Proving Temple's hypothesis for ¹Σg⁺, ³Σu⁺ and ¹Σu⁺ in Be₂H⁷⁺ (line, R = 0.5 bohr)

Two electrons move in the continuum around fixed nuclei: Be(1), H and Be(2) lie on a line in that order, with spacing R, where R = 0.5. In atomic units Ĥ = h₁ + h₂ + 1/r₁₂, with h = −∇²/2 − 4/r_Be(1) − 1/r_H − 4/r_Be(2). Energies omit the nuclear repulsion, 2·4/0.5 + 16/1 = 32. The point group is D∞h, of whose rotations about the z axis only multiples of 45° are used to sort the states. In each of the sectors ¹Σg⁺ (totally symmetric), ³Σu⁺ (transforming like z) and ¹Σu⁺, the levels are E₀ ≤ E₁ ≤ …, with each multiplet counted once. How much repulsion must a bound on E₁ keep for Temple's inequality to bound E₀?

Bounds are rounded outwards (lower ones and ρ down, upper ones up). Gaps and widths come from the printed numbers, and the gaps are rounded up.

For a normalized ψ of K symmetrized correlated Gaussians, λ = ⟨Ĥ⟩ is an upper bound and r = (Ĥ − λ)ψ is the residual. If λ < ρ ≤ E₁, then (Ĥ − E₀)(Ĥ − ρ) ≥ 0, which gives Temple's E₀ ≥ λ − ‖r‖²/(ρ − λ). Even with half its kinetic energy, h is certified to stay above −24. So with T the electrons' kinetic energy and any s > 0, Ĥ + c ≥ (T + s)/2 for c = 48 + s/2. Dividing the product by Ĥ + c discounts the residual's short wavelengths, and gives the weighted bound E₀ ≥ λ − μ(ρ + c)/(ρ − λ) for a certified μ ≥ 2⟨r|(T + s)⁻¹|r⟩. Both norms are rounded up far enough to cover the rounding of λ.

The states of h below −2.04 are counted by the eigenvalues above 1 of its Birman–Schwinger kernel. Expanding that in 1950 Sturmians, with a bound on the rest, shows that eigenvalue number 30 is at most 0.974, so there are only 29: 5×σg + 4×σu + 4×πu + 2×πg + 2×δg + δu + φu. Gaussian orbitals |i⟩ approximate those, and 2×σg + πg + σu + πu more, marked °, allow for correlation. Bounds on their residuals prove h ≥ Σ eᵢ|i⟩⟨i| − 2.04(1 − P), where P projects on all 36. These are the main ones used below, with their radius about the centre of charge, their mean inverse distance from each kind of centre (which shows where they sit) and their e:

orbital | √⟨r²⟩ | ⟨1/r_Be(1)⟩ | ⟨1/r_H⟩ | e
1σg | 0.550 | 2.47 | 2.45 | −15.060
1σu | 0.640 | 2.73 | 1.85 | −12.948
2σg | 0.919 | 1.57 | 1.84 | −6.222
3σg | 1.2 | 1.07 | 1.03 | −5.596
2σu | 1.5 | 0.97 | 0.85 | −4.744
4σg | 2.1 | 0.71 | 0.82 | −3.149
4σu | 2.7 | 0.53 | 0.49 | −2.573
5σu° | 1.5 | 1.99 | 1.43 | −0.541

Without repulsion a configuration has its bare energy, the sum of its e. A state with an electron outside P is only known to lie above −15.060 − 2.04 = −17.100, a ceiling on every bound from these orbitals. Bazley's projection restores part of the repulsion: by Cauchy–Schwarz, 1/r₁₂ is at least the operator that is (Q r₁₂ Q)⁻¹ on a set Q of configurations and 0 elsewhere, so that replacement lowers every level. A bound is set either by an eigenvalue of the matrix inside Q or by something left outside. Q starts from the lowest two configurations. Each later step adds the lowest one outside if that holds the bound down, and otherwise the one that gains most at that step. The first few give a certificate: with their bare energies D on a diagonal and a rounded matrix M ≥ Q r₁₂ Q, completing squares in D + M⁻¹ − x leaves as many negative ones as there are eigenvalues below x. That is done with the exact M⁻¹ and shown rounded, without terms under 0.0005, and rounding M and x can leave it a little below the table's row for the same configurations. The conclusions use each table's last row, and not these short certificates. Each table also shows how far below λ the two bounds on E₀ fall with that ρ, rounded up.

¹Σg⁺ has 7·8/2 (σg⊗σg) + 5·6/2 (σu⊗σu) + 5·6/2 (πu⊗πu) + 3·4/2 (πg⊗πg) + 2·3/2 (δg⊗δg) + 1·2/2 (δu⊗δu) + 1·2/2 (φu⊗φu) = 69 configurations. With K = 256 (77 s), λ = −28.3591014, ‖r‖² = 0.950, s = 10, c = 53 and μ = 2.25×10⁻⁶.

added to Q | its bare energy | ρ set by | ρ | ρ − λ | Temple gap | weighted gap
nothing |  | (1σu)² | −25.896 | 2.4631014 | 0.386 | 0.0000248
(1σg)² | −15.060 − 15.060 = −30.120 | (1σu)² | −25.896 | 2.4631014 | 0.386 | 0.0000248
(1σu)² | −12.948 − 12.948 = −25.896 | Q's matrix | −24.452 | 3.9071014 | 0.244 | 0.0000165
1σg 2σg | −15.060 − 6.222 = −21.282 | Q's matrix | −24.408 | 3.9511014 | 0.241 | 0.0000163
1σu 2σu | −12.948 − 4.744 = −17.692 | Q's matrix | −24.383 | 3.9761014 | 0.239 | 0.0000162
1σu 5σu° | −12.948 − 0.541 = −13.489 | Q's matrix | −24.362 | 3.9971014 | 0.238 | 0.0000162
1σu 4σu | −12.948 − 2.573 = −15.521 | Q's matrix | −24.343 | 4.0161014 | 0.237 | 0.0000161
all 69 |  | Q's matrix | −24.175 | 4.1841014 | 0.228 | 0.0000156

Dropping the repulsion already gives ρ > λ. For the first three, with x = −24.41:

rows of M | rows of M⁻¹, to four decimals | diagonal of D + M⁻¹ − x
0.705  −0.240  0.121 | 1.5885  0.4478  −0.1027 | −4.1215
−0.240  0.802  −0.215 | 0.4478  1.4551  0.2769 | −0.0309
0.121  −0.215  0.934 | −0.1027  0.2769  1.1477 | 4.2757

The quadratic form is about 4.276(v₃ − 0.024v₁ + 0.065v₂)² − 4.124(v₁ − 0.110v₂)² + 0.0013v₂². Outside Q nothing is below 1σg 3σg at −20.656, so E₁ ≥ −24.41, against the table's −24.408.

³Σu⁺ has 7·5 (σg⊗σu) + 5·3 (πu⊗πg) + 2·1 (δg⊗δu) = 52 configurations. With K = 128 (26 s), λ = −26.9050551, ‖r‖² = 1.59, s = 10, c = 53 and μ = 5.17×10⁻⁶.

added to Q | its bare energy | ρ set by | ρ | ρ − λ | Temple gap | weighted gap
nothing |  | 1σg 2σu | −19.804 | 7.1010551 | 0.224 | 0.0000242
1σg 1σu | −15.060 − 12.948 = −28.008 | 1σg 2σu | −19.804 | 7.1010551 | 0.224 | 0.0000242
1σg 2σu | −15.060 − 4.744 = −19.804 | 1σu 2σg | −19.170 | 7.7350551 | 0.206 | 0.0000227
1σu 2σg | −12.948 − 6.222 = −19.170 | Q's matrix | −19.128 | 7.7770551 | 0.205 | 0.0000226
1σg 4σu | −15.060 − 2.573 = −17.633 | Q's matrix | −19.110 | 7.7950551 | 0.204 | 0.0000225
1σg 5σu° | −15.060 − 0.541 = −15.601 | Q's matrix | −19.084 | 7.8210551 | 0.204 | 0.0000225
1σu 4σg | −12.948 − 3.149 = −16.097 | Q's matrix | −19.079 | 7.8260551 | 0.204 | 0.0000225
all 52 |  | Q's matrix | −19.054 | 7.8510551 | 0.203 | 0.0000224

Dropping the repulsion already gives ρ > λ. For the first three, with x = −19.129:

rows of M | rows of M⁻¹, to four decimals | diagonal of D + M⁻¹ − x
1.000  −0.110  −0.219 | 1.0499  0.0556  0.1999 | −7.8291
−0.110  1.492  0.163 | 0.0556  0.6842  −0.0899 | 0.0092
−0.219  0.163  1.105 | 0.1999  −0.0899  0.9579 | 0.9169

The quadratic form is about −7.829(v₁ − 0.007v₂ − 0.026v₃)² + 0.922(v₃ − 0.096v₂)² + 0.0011v₂². Outside Q nothing is below 1σu 3σg at −18.544, so E₁ ≥ −19.129, against the table's −19.128.

¹Σu⁺ has 7·5 (σg⊗σu) + 5·3 (πu⊗πg) + 2·1 (δg⊗δu) = 52 configurations. With K = 256 (79 s), λ = −25.54222044, ‖r‖² = 0.950, s = 10, c = 53 and μ = 1.77×10⁻⁶.

added to Q | its bare energy | ρ set by | ρ | ρ − λ | Temple gap | weighted gap
nothing |  | 1σg 2σu | −19.804 | 5.73822044 | 0.166 | 0.00001024
1σg 1σu | −15.060 − 12.948 = −28.008 | 1σg 2σu | −19.804 | 5.73822044 | 0.166 | 0.00001024
1σg 2σu | −15.060 − 4.744 = −19.804 | 1σu 2σg | −19.170 | 6.37222044 | 0.150 | 0.00000940
1σu 2σg | −12.948 − 6.222 = −19.170 | Q's matrix | −19.113 | 6.42922044 | 0.148 | 0.00000933
1σg 4σu | −15.060 − 2.573 = −17.633 | Q's matrix | −19.093 | 6.44922044 | 0.148 | 0.00000931
1σg 5σu° | −15.060 − 0.541 = −15.601 | Q's matrix | −19.060 | 6.48222044 | 0.147 | 0.00000927
1σu 3σg | −12.948 − 5.596 = −18.544 | Q's matrix | −19.051 | 6.49122044 | 0.147 | 0.00000926
all 52 |  | Q's matrix | −19.016 | 6.52622044 | 0.146 | 0.00000922

Dropping the repulsion already gives ρ > λ. For the first three, with x = −19.114:

rows of M | rows of M⁻¹, to four decimals | diagonal of D + M⁻¹ − x
0.521  −0.122  0.085 | 1.9788  0.1429  −0.1591 | −6.9152
−0.122  1.483  −0.185 | 0.1429  0.7026  0.1322 | 0.0126
0.085  −0.185  0.891 | −0.1591  0.1322  1.1650 | 1.1090

The quadratic form is about −6.915(v₁ − 0.021v₂ + 0.023v₃)² + 1.113(v₃ + 0.116v₂)² + 0.0006v₂². Outside Q nothing is below 1σu 3σg at −18.544, so E₁ ≥ −19.114, against the table's −19.113.

Below, E₀ is enclosed by λ and the smallest gap. Separate Ritz calculations bound E₁ from above. The width of E₀'s enclosure is given relative to the ionization energy (the ion's ground energy, from a separate trial function, less this level's upper bound: −15.059 + 28.359 = 13.300 for ¹Σg⁺, −15.059 + 26.905 = 11.846 for ³Σu⁺, −15.059 + 25.542 = 10.483 for ¹Σu⁺).

sector | leading configurations of E₀ → E₁ (uncertified) | E₀ | width | E₁ | E₁ − E₀
¹Σg⁺ | (1σg)² (97%) → (1σu)² (95%) | [−28.3591170, −28.3591014] | 0.00012% | [−24.175, −23.999] | [4.184, 4.361]
³Σu⁺ | 1σg 1σu (over 99%) → 1σg 2σu (97%) | [−26.9050775, −26.9050551] | 0.00019% | [−19.054, −19.037] | [7.851, 7.869]
¹Σu⁺ | 1σg 1σu (99%) → 1σg 2σu (94%) | [−25.54222966, −25.54222044] | 0.000088% | [−19.016, −18.976] | [6.526, 6.567]

The second Ritz value of ψ's Gaussians, −18.867 in ³Σu⁺ and −18.913 in ¹Σu⁺, is above E₁ and would be a false ρ. The lowest triplet is ³Σu⁺, as the same methods give ³Πu ≥ −20.944, ³Σg⁺ ≥ −20.171, ³Πg ≥ −18.953 and at least −18.247 in every other sector.